Seven quantum particles joined as a network of 10 bonds: bounds from springs

Seven distinguishable particles of mass 1 move in the three-dimensional continuum at zero total momentum. They are bonded along 13, 15, 16, 25, 26, 35, 36, 45, 46, 67, and H = Σpᵢ²/2mᵢ + Σ_bonds v(r), with ħ = 1. Bound the ground-state energy E for v = −1/r and v = r.

Bounds are rounded outwards (lower ones down, upper ones up), and the constants in their formulas in the safe direction; error margins can move even an exact value by one in its last digit. Percentages come from the printed numbers.

If the kinetic energy is at least Σap², with each p conjugate to its bond, then E is at least the sum of the lowest levels e(a) of ap² + v. The naive split divides each particle's 1/2m equally among its bonds. Any springs kr²/2 on the bonds give a split that wastes nothing: if their ground state has ⟨r²⟩ = (3/2)D on a bond, then a = kD²/2 and p = Σₗ⟨rₗ·r⟩pₗ/⟨r²⟩ (optimized Hall–Post). In the tables D, a and e are rounded down in turn, and sums count each bond of a row. For k = 1 the normal modes' z = ω² solve (z − 2)²(z − 4)(z³ − 12z² + 40z − 28) = 0, and are 0.949, 2, 2, 4, 4.52, 6.53, so Σω = ΣD ≈ 10.48.
bonds | naive a | D | a
13 | 1/6 + 1/6 = 1/3 | 0.999999 | 0.499999
15, 35 | 1/6 + 1/8 = 7/24 | 0.982635 | 0.482785
16, 36 | 1/6 + 1/10 = 4/15 | 0.963112 | 0.463792
25, 45 | 1/4 + 1/8 = 3/8 | 1.086188 | 0.589902
26, 46 | 1/4 + 1/10 = 7/20 | 1.066665 | 0.568887
67 | 1/10 + 1/2 = 3/5 | 1.286774 | 0.827893

For v = −1/r, scaling gives e(a) = −0.25/a. The best springs obey k ∝ 1/D^(3/2), solved by iteration (0.05 s) and rounded.
bond | naive e | e at k = 1 | tuned k | D | a | e
13 | −0.7500 | −0.5001 | 0.99 | 1.0050 | 0.4999 | −0.5002
15 (×2) | −0.8572 | −0.5179 | 0.98 | 1.0135 | 0.5033 | −0.4968
16 (×2) | −0.9375 | −0.5391 | 1 | 0.9979 | 0.4979 | −0.5022
25 (×2) | −0.6667 | −0.4238 | 0.7 | 1.2642 | 0.5593 | −0.4470
26 (×2) | −0.7143 | −0.4395 | 0.72 | 1.2456 | 0.5585 | −0.4477
67 | −0.4167 | −0.3020 | 0.29 | 2.2870 | 0.7584 | −0.3297
Summing over bonds gives E ≥ −7.5181 (naive), −4.6427 (k = 1) and −4.6173 (tuned k). Parabolas α + 0.0883 kr²/2 that touch v lie above it, so envelope theory gives Σα + (3/2)Σω ≤ −6.1541 + 13.8066 × √0.0883, and E ≤ −2.0514. A Gaussian with variances sD has ⟨H⟩ ≤ 3.4517/s − 7.3549/√s, so E ≤ −3.9179 at s = 0.881. Write it as exp(−ρ²/4s). Any function of this hyperradius ρ sees at most −0.76705∇² − 29.882/ρ in 18 dimensions, the operator that reproduces those terms, so E ≤ −4.0280.
Thus −4.6173 ≤ E ≤ −4.0280. Relative to the best upper bound, the three splits fall short by 87%, 15% and 15%, and the envelope misses by 49%. Tuning the springs closes 4% of the gap left at k = 1.

For v = r, scaling gives e(a) ≥ 2.3381 a^(1/3). The best springs obey k ∝ 1/√D, solved by iteration (0.05 s) and rounded.
bond | naive e | e at k = 1 | tuned k | D | a | e
13 | 1.621 | 1.85574 | 0.98 | 1.006309 | 0.496202 | 1.85104
15 (×2) | 1.550 | 1.83420 | 0.99 | 0.991867 | 0.486981 | 1.83950
16 (×2) | 1.504 | 1.80982 | 1 | 0.971331 | 0.471741 | 1.82010
25 (×2) | 1.686 | 1.96090 | 0.93 | 1.120240 | 0.583546 | 1.95383
26 (×2) | 1.647 | 1.93733 | 0.94 | 1.099112 | 0.567782 | 1.93608
67 | 1.972 | 2.19543 | 0.83 | 1.403696 | 0.817700 | 2.18639
Summing over bonds gives E ≥ 16.367 (naive), 19.13567 (k = 1) and 19.13645 (tuned k). Parabolas α + 0.779 kr²/2 that touch v lie above it, so envelope theory gives Σα + (3/2)Σω ≤ 6.755 + 15.312 × √0.779, and E ≤ 20.270. A Gaussian with variances sD has ⟨H⟩ ≤ 3.82793/s + 16.5394 √s, so E ≤ 19.192 at s = 0.598. Functions of its hyperradius see at most −0.850652∇² + 3.95287 ρ in 18 dimensions, so E ≤ 19.180.
Thus 19.13645 ≤ E ≤ 19.180. Relative to the best upper bound, the three splits fall short by 15%, 0.23% and 0.23%, and the envelope misses by 5.7%. Tuning the springs closes 2% of the gap left at k = 1.